Young-diagram inequalities for the SU(4) ladder with second-neighbour leg bonds

For each n ∈ ℤ, the sites aₙ and bₙ have four states (colours), P swaps two sites, and

H = Σₙ [P(aₙ, aₙ₊₁) + P(bₙ, bₙ₊₁) + P(aₙ, bₙ) + P(aₙ, aₙ₊₂) + P(bₙ, bₙ₊₂)].

Bound the ground-state energy per cell, e, in exact rationals.

Bounds are rounded outwards (lower ones down, upper ones up). The gap and percentages come from the printed bounds.

Averaged over n, let x = ⟨P(aₙ, aₙ₊₁) + P(bₙ, bₙ₊₁)⟩/2, y = ⟨P(aₙ, bₙ)⟩ and z = ⟨P(aₙ, aₙ₊₂) + P(bₙ, bₙ₊₂)⟩/2, so that e = 2x + y + 2z. A block here is two groups of sites, with one coupling inside each and one between them. The sum P(A) of all swaps in a group equals Σ(column − row) over the boxes of its Young diagram, which has at most four rows and is written by row lengths. The swaps across are P(A; B) = P(A ∪ B) − P(A) − P(B), and α⊗β → γ gives the diagrams of A, B and A ∪ B. A block's lowest level, averaged over its images under the lattice's symmetries, is a linear inequality on the means, and a linear program combines these.

Single bonds give x ≥ −1, y ≥ −1 and z ≥ −1, so e ≥ −2 − 1 − 2 = −5. Such blocks of three or four gain nothing in x, y and z alone.

Blocks of five sites:
- P(a₁, b₂, a₃, a₄; a₂) is least for [211]⊗[1] → [2111], at −5 + 2 = −3, so 2x + y + z ≥ −3 (the last optimum had −4).
- P(a₁, a₂, b₃, a₅; a₃) is least for [211]⊗[1] → [2111], at −5 + 2 = −3, so x + y + 2z ≥ −3 (was −4).
- P(a₁, a₂, a₄, a₅; a₃) is least for [211]⊗[1] → [2111], at −5 + 2 = −3, so x + z ≥ −3/2 (was −2).
Then e = (1/2)(2x + y + z) + (1/2)(x + y + 2z) + (1/2)(x + z) ≥ −3/2 − 3/2 − 3/4 = −15/4 = −3.75. An optimal point is x = −3/4, y = −3/4, z = −3/4.

Blocks of six sites:
- P(a₁, a₂, b₃, a₄, a₅; a₃) is least for [221]⊗[1] → [2211], at −5 + 2 = −3, tied with [311]⊗[1] → [3111], so 2x + y + 2z ≥ −3 (was −15/4).
Then e = (2x + y + 2z) ≥ −3. An optimal point is x = −4/5, y = −1, z = −1/5.

All two-group blocks of up to six among nine consecutive sites (ordered a₁, b₁, a₂, …), with 9 unknowns, stay at −3.

From above, take products of antisymmetrized blocks. A swap is −1 inside one, and between blocks its mean is the chance of equal colours. Periods of 1, 2, 3 and 4 cells were searched.
- Single sites, repeated every three cells: give colour 1 to a₁, b₂, colour 2 to b₁, a₂, colour 3 to a₃ and colour 4 to b₃. Then x = 0, y = 0 and z = 0, so e ≤ 0.
- Pairs, repeated every four cells: antisymmetrize a₁a₂ in colours {1, 2}, b₁b₂ in colours {3, 4}, a₃a₄ in colours {3, 4} and b₃b₄ in colours {1, 2}. Then x = (−4×1 + 4×0)/8 = −1/2, y = 0 and z = 0, so e ≤ −1.
- Up to four sites, repeated every four cells: antisymmetrize a₁a₂a₃a₄ in a singlet and b₁b₂b₃b₄ in a singlet. Then x = (−6×1 + 2×1/4)/8 = −11/16, y = 1/4 and z = (−4×1 + 4×1/4)/8 = −3/8, so e ≤ −15/8 = −1.875.

Numerically, weighted clusters of 8 sites certify e ≥ −3.877 (1 s), and a matrix-product state of bond dimension 32 certifies e ≤ −2.117 (14 s). The gap between the rational bounds −3 and −15/8 is 1.125, about 33% of the best upper bound's depth below the infinite-temperature energy of 1.25.

The matrix-product state has x = −0.718, y = −0.182 and z = −0.250 (uncertified).

With coupling J on the z bonds, e = 2x + y + 2Jz. Other blocks then matter too:
- 2P(a₁, a₃; a₂) − P(a₁, a₃) is least for [11]⊗[1] → [111], at 2(−3 + 1) − (−1) = −3, tied with [2]⊗[1] → [21], so 4x − z ≥ −3.

J | optimal x, y, z | e ≥
0 to 1 | −4/5, −1, −1/5 | −13/5 − (2/5)J
1 to 4 | 0, −1, −1 | −1 − 2J